Two-electron density-matrix bounds for CaH₃⁻, (6e, 7o)

The model geometry is planar D3h, with these bond lengths in Å: each Ca–H 2.13. H is the Coulomb Hamiltonian of 6 electrons in the 7 natural orbitals of a ¹A₁ CASSCF/def2-SVP solution, with 9 inner orbitals (5 a₁, 2 b₁, 2 b₂) kept full. This finite model is defined by its integrals in double precision, and its lower bounds say nothing about the continuum.

Orbitals (C2v labels; main atomic weights; outer means beyond the valence shells):
1 (a₁): σ(Ca–H); H2/H3 1s 50%, Ca 4s 36%
2 (b₂): σ(Ca–H2, Ca–H3); H2/H3 1s 89%
3 (a₁): σ(Ca–H1); H1 1s 68%, H2/H3 1s 20%
4 (a₁): σ*(Ca–H); Ca 4s 53%, H2/H3 1s 25%, non-valence 10%
5 (b₂): partly outer H2/H3 s
6 (a₁): partly outer
7 (b₁): outer H1 p

The determinant Φ with occupations |2220000⟩ lies at −678.3581 hartree. E is H's lowest singlet eigenvalue, in millihartree (mEh) from there, and −E will be called the correlation energy. How closely does each positivity condition bound E, and what does it forbid?

Energy bounds are rounded outwards (lower ones down, upper ones up). The gaps and percentages that follow come from the printed numbers, and are rounded down where marked ≥.

⟨H⟩ is linear in the one- and two-electron density matrices (the moments), so its minimum under conditions that every state obeys is a lower bound, here certified in interval arithmetic. The minimizing moments are called the optimum. With annihilators a, occupations n = a†a and their total N, ⟨B†B⟩ ≥ 0 for any linear combination B of monomials aa (D), a†a† (Q) or a†a (G). For aaa (T1) or a†aa (T2), the three-electron terms cancel in ⟨B†B + BB†⟩ ≥ 0. The moments are spin-invariant, and obey the sum rules ⟨X(N − 6)⟩ = ⟨XS_z⟩ = 0 for X = 1 or a†a. So the 6 electrons form 6 singlet and 9 triplet pairs, and the 8 holes 10 and 18. The 245 distinct moments fill blocks of these sizes.
operators | A₁ | A₂ | B₁ | B₂
D, Q, spin 0 | 14 | 2 | 4 | 8
D, Q, spin 1 | 7 | 2 | 4 | 8
G, spin 0 | 21 | 4 | 8 | 16
G, spin 1 | 21 | 4 | 8 | 16
T1, spin 1/2 | 40 | 16 | 20 | 36
T1, spin 3/2 | 8 | 8 | 7 | 12
T2, spin 1/2 | 124 | 48 | 61 | 110
T2, spin 3/2 | 48 | 24 | 27 | 48

H couples Φ by V = 91 mEh to a function with occupations |1121100⟩ that lies Δ = 1508 above it, so those two alone reach about Δ/2 − √(V² + Δ²/4) = −5.5. Full CI (152 ¹A₁ functions) gives a state Ψ with the leading weights |2220000⟩ 0.961, |1121100⟩ 0.0069, |1211010⟩ 0.0037, |2022000⟩ 0.0035, |2200020⟩ 0.0030, |2201010⟩ 0.0029 and occupations 1.978, 1.972, 1.971, 0.035, 0.020, 0.020, 0.003. Ψ proves E ≤ −45.7860 and is numerically exact, so a lower bound's gap to that is its own slack. Among cheaper upper bounds, CISD (35 functions) gives −44.66, CISDT (80 functions) gives −44.71 and CISDTQ (130 functions) gives −45.7789.

In the ladder, Pauli caps each spin orbital at one electron. An eigenvalue is the least value of a condition's mean square over B with coefficients of norm 1, and the last column has those below −10⁻⁵ of the next two conditions, at each optimum.
conditions | E ≥ | gap | gap over −E | seconds | eigenvalues
D | −1254 | 1208.214 | 2639% | 0.03 | Q −2.0, G −6.0
D+Pauli | −1239 | 1193.214 | 2606% | 0.04 | Q −1.0, G −1.5
DQ | −58.83 | 13.044 | 28% | 0.06 | G −0.12, T1 −0.027
DG | −45.9193 | 0.1333 | 0.29% | 0.08 | Q −0.016, T1 −0.017
DQG | −45.8545 | 0.0685 | 0.15% | 0.09 | T1 −0.00038, T2 −0.00062
DQG+T1 | −45.8058 | 0.0198 | 0.043% | 0.2 | T2 −0.00009
DQG+T2 | −45.7865 | 0.0005 | 0.0011% | 0.8 | –
DQG+T1+T2 | −45.7865 | 0.0005 | 0.0011% | 0.9 | –

D alone lets orbital 3 [σ(Ca–H1)] hold 2.87 electrons, and Pauli closes 1.2% of the D gap.

The D+Pauli optimum violates Q, for example on orbitals 1 [σ(Ca–H)] and 2 [σ(Ca–H2, Ca–H3)]. Take B₁ = a†₁↑a†₁↓ and B₂ = a†₂↑a†₂↓.
rounded mean of | Ψ | D+Pauli
B₁†B₁ = (1−n₁↑)(1−n₁↓) = 1 − n₁↑ − n₁↓ + n₁↑n₁↓ | 0.004 | 0.245
B₂†B₂ = (1−n₂↑)(1−n₂↓) = 1 − n₂↑ − n₂↓ + n₂↑n₂↓ | 0.008 | 0.006
B₁†B₂ = a₁↓a₁↑a†₂↑a†₂↓ = a†₂↑a†₂↓a₁↓a₁↑ | 0.005 | −0.688
In the last column the cross term's size exceeds the Cauchy–Schwarz limit √(0.245×0.006) = 0.038. For B = B₁ + B₂, ⟨B†B⟩ = 0.245 + 0.006 − 2×0.688 = −1.125, against 0.022 in Ψ. In all, Q closes 99% of the D+Pauli gap. Imposing this 2×2 block alone gives E ≥ −1205, or 2.9% of the gain from Q. All of Q on these 2 orbitals gives E ≥ −1135, or 8.8% of that gain.

The DQ optimum violates G, for example on orbitals 1 [σ(Ca–H)] and 2 [σ(Ca–H2, Ca–H3)]. Take B₁ = a†₂↑a₁↓ and B₂ = a†₁↑a₂↓.
rounded mean of | Ψ | DQ
B₁†B₁ = n₁↓(1−n₂↑) = n₁↓ − n₁↓n₂↑ | 0.009 | −0.001
B₂†B₂ = (1−n₁↑)n₂↓ = n₂↓ − n₁↑n₂↓ | 0.006 | −0.002
B₁†B₂ = a†₁↓a₂↑a†₁↑a₂↓ = −a†₁↑a†₁↓a₂↓a₂↑ | −0.005 | −0.008
The last column's −0.002 for B₂ is already impossible, and the cross term makes it worse. For B = B₁ + B₂, ⟨B†B⟩ = −0.001 − 0.002 − 2×0.008 = −0.019, against 0.005 in Ψ. In all, G closes 99.5% of the DQ gap. Imposing this 2×2 block alone gives E ≥ −57.46, or 11% of the gain from G. All of G on these 2 orbitals gives E ≥ −56.03, or 22% of that gain.

The DG optimum violates Q, for example on orbitals 2 [σ(Ca–H2, Ca–H3)], 3 [σ(Ca–H1)] and 4 [σ*(Ca–H)]. Take B₁ = a†₄↑a†₄↓, B₂ = a†₃↑a†₃↓ and B₃ = a†₂↑a†₂↓.
rounded mean of | Ψ | DG
B₁†B₁ = (1−n₄↑)(1−n₄↓) = 1 − n₄↑ − n₄↓ + n₄↑n₄↓ | 0.974 | 0.976
B₂†B₂ = (1−n₃↑)(1−n₃↓) = 1 − n₃↑ − n₃↓ + n₃↑n₃↓ | 0.010 | 0.008
B₃†B₃ = (1−n₂↑)(1−n₂↓) = 1 − n₂↑ − n₂↓ + n₂↑n₂↓ | 0.008 | 0.004
B₁†B₂ = a₄↓a₄↑a†₃↑a†₃↓ = a†₃↑a†₃↓a₄↓a₄↑ | −0.052 | −0.062
B₁†B₃ = a₄↓a₄↑a†₂↑a†₂↓ = a†₂↑a†₂↓a₄↓a₄↑ | −0.059 | −0.068
B₂†B₃ = a₃↓a₃↑a†₂↑a†₂↓ = a†₂↑a†₂↓a₃↓a₃↑ | 0.002 | −0.007
For B = B₁ + 4B₂ + 5B₃, the last column gives ⟨B†B⟩ = 0.976 + 16×0.008 + 25×0.004 − 8×0.062 − 10×0.068 − 40×0.007 = −0.252, against 0.408 in Ψ. In all, Q closes 49% of the DG gap. Imposing this 3×3 block alone gives E ≥ −45.9178, or 2.3% of the gain from Q. All of Q on these 3 orbitals gives E ≥ −45.9178, or 2.3% of that gain.

The DQG optimum violates T1, for example on orbitals 1 [σ(Ca–H)], 2 [σ(Ca–H2, Ca–H3)], 3 [σ(Ca–H1)], 4 [σ*(Ca–H)] and 5 [partly outer H2/H3 s]. Take B₁ = a₄↑a₃↑a₁↑ and B₂ = a₅↑a₂↑a₁↑ (braces are anticommutators).
rounded mean of | Ψ | DQG
{B₁†, B₁} = n₁↑n₃↑n₄↑ + (1−n₁↑)(1−n₃↑)(1−n₄↑) = 1 − n₁↑ − n₃↑ − n₄↑ + n₁↑n₃↑ + n₁↑n₄↑ + n₃↑n₄↑ | 0.00667 | 0.00704
{B₂†, B₂} = n₁↑n₂↑n₅↑ + (1−n₁↑)(1−n₂↑)(1−n₅↑) | 0.00123 | 0.00094
{B₁†, B₂} = [n₁↑ + (1−n₁↑)]a†₃↑a†₄↑a₅↑a₂↑ = a†₃↑a†₄↑a₅↑a₂↑ | −0.00286 | −0.00281
In the last column the cross term's size exceeds the Cauchy–Schwarz limit √(0.00704×0.00094) = 0.00257. For B = B₁ + 3B₂, ⟨B†B + BB†⟩ = 0.00704 + 9×0.00094 − 6×0.00281 = −0.00136, against 0.00058 in Ψ. In all, T1 closes 71% of the DQG gap. Imposing this 2×2 block alone gives E ≥ −45.8531, or 2.9% of the gain from T1. All of T1 on these 5 orbitals gives E ≥ −45.8517, or 5.7% of that gain.

The DQG optimum violates T2, for example on orbitals 4 [σ*(Ca–H)], 5 [partly outer H2/H3 s] and 6 [partly outer]. Take B₁ = a†₄↓a₆↑a₅↑, B₂ = a†₆↓a₅↑a₄↑ and B₃ = a†₅↓a₆↑a₄↑.
rounded mean of | Ψ | DQG
{B₁†, B₁} = (1−n₄↓)n₅↑n₆↑ + n₄↓(1−n₅↑)(1−n₆↑) = n₄↓ − n₄↓n₅↑ − n₄↓n₆↑ + n₅↑n₆↑ | 0.00821 | 0.00968
{B₂†, B₂} = n₄↑n₅↑(1−n₆↓) + (1−n₄↑)(1−n₅↑)n₆↓ | 0.00438 | 0.00416
{B₃†, B₃} = n₄↑(1−n₅↓)n₆↑ + (1−n₄↑)n₅↓(1−n₆↑) | 0.00411 | 0.00362
{B₁†, B₂} = [n₅↑ + (1−n₅↑)]a†₆↑a†₆↓a₄↓a₄↑ = a†₆↑a†₆↓a₄↓a₄↑ | 0.00439 | 0.00494
{B₁†, B₃} = −[n₆↑ + (1−n₆↑)]a†₅↑a†₅↓a₄↓a₄↑ = −a†₅↑a†₅↓a₄↓a₄↑ | −0.00494 | −0.00510
{B₂†, B₃} = −[n₄↑ + (1−n₄↑)]a†₅↑a†₅↓a₆↓a₆↑ = −a†₅↑a†₅↓a₆↓a₆↑ | −0.00120 | −0.00083
For B = B₁ − B₂ + B₃, the last column gives ⟨B†B + BB†⟩ = 0.00968 + 0.00416 + 0.00362 − 2×0.00494 − 2×0.00510 + 2×0.00083 = −0.00096, against 0.00044 in Ψ. In all, T2 closes 99.3% of the DQG gap. Imposing this 3×3 block alone gives E ≥ −45.8535, or 1.5% of the gain from T2. All of T2 on these 3 orbitals gives E ≥ −45.8521, or 3.5% of that gain.

The DQG+T1 optimum violates T2, for example on orbitals 4 [σ*(Ca–H)], 5 [partly outer H2/H3 s] and 6 [partly outer]. Take B₁ = a†₅↓a₆↑a₅↑ and B₂ = a†₆↓a₆↑a₄↑.
rounded mean of | Ψ | DQG+T1
{B₁†, B₁} = n₅↑(1−n₅↓)n₆↑ + (1−n₅↑)n₅↓(1−n₆↑) = n₅↓ − n₅↑n₅↓ + n₅↑n₆↑ − n₅↓n₆↑ | 0.004764 | 0.004723
{B₂†, B₂} = n₄↑n₆↑(1−n₆↓) + (1−n₄↑)(1−n₆↑)n₆↓ | 0.001174 | 0.001195
{B₁†, B₂} = −[n₆↑ + (1−n₆↑)]a†₅↑a†₆↓a₅↓a₄↑ = −a†₅↑a†₆↓a₅↓a₄↑ | 0.002350 | 0.002384
In the last column the cross term's size exceeds the Cauchy–Schwarz limit √(0.004723×0.001195) = 0.002376. For B = B₁ − 2B₂, ⟨B†B + BB†⟩ = 0.004723 + 4×0.001195 − 4×0.002384 = −0.000033, against 0.000060 in Ψ. In all, T2 closes 97% of the DQG+T1 gap. Imposing this 2×2 block alone gains next to nothing. All of T2 on these 3 orbitals gains next to nothing.

The optima's moments, here and above, are uncertified. In this selection, n with no arrow counts both spins, and S is an orbital's spin.
rounded mean of | Ψ | DQG+T1+T2 | DQG+T1 | DQG | DQ
n₁ | 1.978 | 1.978 | 1.979 | 1.978 | 1.980
n₂ | 1.972 | 1.972 | 1.972 | 1.972 | 1.978
n₃ | 1.971 | 1.971 | 1.971 | 1.971 | 1.977
n₄ | 0.035 | 0.035 | 0.035 | 0.035 | 0.024
n₅ | 0.020 | 0.020 | 0.020 | 0.020 | 0.020
n₆ | 0.020 | 0.020 | 0.020 | 0.020 | 0.017
n₇ | 0.003 | 0.003 | 0.003 | 0.003 | 0.004
a†₄↑a†₄↓a₂↓a₂↑ | −0.059 | −0.059 | −0.060 | −0.062 | −0.058
a†₆↑a†₆↓a₃↓a₃↑ | −0.055 | −0.055 | −0.056 | −0.057 | −0.076
a†₄↑a†₄↓a₃↓a₃↑ | −0.052 | −0.052 | −0.053 | −0.058 | −0.049
S₄·S₅ | −0.007 | −0.007 | −0.007 | −0.007 | −0.004
S₁·S₂ | −0.007 | −0.007 | −0.007 | −0.006 | −0.005

So −45.7865 ≤ E ≤ −45.7860. CISD provably holds at least 44.66/45.8545 ≥ 97.3% of the correlation energy by DQG, and 44.66/45.7865 ≥ 97.5% by DQG+T1+T2.